⁸⁵Mo in the g9/2–d5/2 shell model with pairing and quadrupole forces

⁸⁵Mo is modelled as two protons and three neutrons outside an inert ⁸⁰Zr core, in the finite basis of the orbits 0g9/2 and 1d5/2 at ε = 0 and 3 MeV. They interact only through isovector pairing of time-reversed states, with G = 0.15 MeV (so that a J = 0 pair in one orbit gains (j + ½)G), and the force −0.02 MeV·(r₁r₂/b²)² P₂(cos θ₁₂) between distinct nucleons, for oscillator orbitals of length b. Bound the ground-state energy E, the lowest of 4,908 levels.

After allowing for any numerical error, bounds are rounded outwards (lower ones down, upper ones up). Gaps come from the printed numbers, and each set of other percentages is rounded to sum to 100%, counting any unlisted rest.

Diagonal elements of the interaction V, in MeV:
g9/2–g9/2, J = 0…9: −0.90, −0.13, −0.10, −0.05, −0.002, 0.04, 0.07, 0.07, 0.03, −0.08
g9/2–d5/2, J = 2…7: −0.11, −0.04, 0.04, 0.04, 0.11, −0.17 (T = 0) and −0.12, −0.04, 0.02, 0.10, −0.003, 0.04 (T = 1)
d5/2–d5/2, J = 0…5: −0.59, −0.09, −0.01, 0.06, 0.07, −0.05
Between J = 0 pairs in g9/2, d5/2, V ≈ [−0.90, −0.71; −0.71, −0.59].

Average over all determinants of protons (g9/2)², neutrons (g9/2)³. Pair counts times means of the unrounded V, isospin 0 then 1, are 3.3·(−0.013) + 6.7·(−0.0004) for g9/2–g9/2. With Σε = 0, this centroid gives E ≤ −0.04.

H is the sum over 10 pairs of V + (ε₁ + ε₂)/4, whose lowest eigenvalues, with their (J, T), are at least −1.145 (0, 1), −0.139 (1, 0), −0.105 (2, 1) and −0.081 (9, 0). So E ≥ 10·(−1.145) ≥ −11.45. By Sasaki's bound one pair state holds at most (5 − 1)/2 = 2 pairs, so filling the multiplets gives E ≥ 6·(−1.145) + 4·(−0.139) ≥ −7.43.

Minimizing ⟨H⟩ over two-body density matrices that obey necessary conditions gives a lower bound. Coupled to good angular momentum, the matrix has 44 entries, with ⟨T²⟩ ≥ 3/4. D, Q and G require ⟨O†O⟩ ≥ 0 for O = aa, a†a† and a†a, and T1 and T2 require ⟨O†O + OO†⟩ ≥ 0 for a†a†a† and a†a†a, in blocks labelled by the rank and isospin of O. Where a row's optimum clearly violates a block not yet imposed, one is named.
conditions | blocks, largest size | E ≥ | gap | violated eigenvalue | time
D | 16, 3 | −11.45 | 485% | G(1, 0): −0.67 | 20 ms
DQ | 32, 3 | −11.45 | 485% | G(1, 0): −0.67 | 60 ms
DG | 36, 4 | −2.97 | 50% | T2(11/2, 1/2): −0.069 | 80 ms
DQG | 52, 4 | −2.97 | 50% | T2(11/2, 1/2): −0.069 | 0.1 s
+T1 | 76, 16 | −2.97 | 50% | T2(11/2, 1/2): −0.069 | 0.2 s
+T2 | 103, 50 | −2.67 | 35% | – | 1 s
From above, Hartree–Fock (0.2 s) gives −0.98 and diagonalization (4,908 states, 0.2 s) gives −1.99. So −2.67 ≤ E ≤ −1.99 MeV, with the lower bound from the +T2 row, whose own certificate isn't printed. Gaps to that upper bound are shares of 1.95 MeV, the trial state's gain below the centroid.

In the trial state, the DQG certificate's squares make up its gap of 0.98 MeV (G 77%, D 23%). Of its 20 G blocks, these matter most. Listed, from unrounded values, are the lowest eigenvalue at the DQ optimum, the MeV lost if the block is dropped, its squares' value in the trial state, and the main transitions in its leading square.
block | eigenvalue | loss | value | transitions
(1, 0) | −0.67 | 0.22 | 0.06 | 74% d5/2→d5/2, 26% g9/2→g9/2
(9, 0) | −0.67 | 0.20 | 0.14 | 100% g9/2→g9/2
(7, 0) | −0.67 | 0.15 | 0.15 | 89% d5/2→g9/2, 8% g9/2→g9/2
(3, 0) | −0.67 | 0.13 | 0.12 | 42% d5/2→d5/2, 42% g9/2→g9/2, 15% d5/2→g9/2
(5, 0) | −0.67 | 0.079 | 0.10 | 55% d5/2→d5/2, 43% d5/2→g9/2
(2, 0) | −0.28 | 0.029 | 0.02 | 95% d5/2→g9/2, 5% g9/2→d5/2
(6, 0) | −0.28 | 0.0082 | 0.01 | 97% d5/2→g9/2
(1, 1) | −0.07 | 0.0074 | 0.13 | 80% g9/2→g9/2, 20% d5/2→d5/2

The orbits' occupations (uncertified), and the number of pairs in the fullest J = 0 isotriplet, with I the total spin:
optimum | g9/2 | d5/2 | pairs | ⟨I²⟩
DQ | 4.46 | 0.54 | 10.00 | −345.4
DQG | 4.90 | 0.10 | 2.55 | 0.7
+T1 | 4.90 | 0.10 | 2.55 | 0.7
+T2 | 4.91 | 0.09 | 2.45 | 0.6
Hartree–Fock | 5.00 | <0.001 | 0.60 | 33.0
diagonalization | 4.95 | 0.05 | 1.94 | 24.8

The lowest level of each of these spins, with the same H, has these two lower bounds and upper bound:
I | DQG | +T2 | E ≤
1/2 | −2.97 | −2.66 | −0.91
3/2 | −2.97 | −2.65 | −1.21
5/2 | −2.96 | −2.63 | −1.29
7/2 | −2.94 | −2.59 | −1.49
9/2 | −2.92 | −2.54 | −1.99
11/2 | −2.90 | −2.48 | −1.31
13/2 | −2.87 | −2.41 | −1.32
These figures can't order I = 1/2, 3/2, 5/2, 7/2, 11/2 or 13/2 against I = 9/2.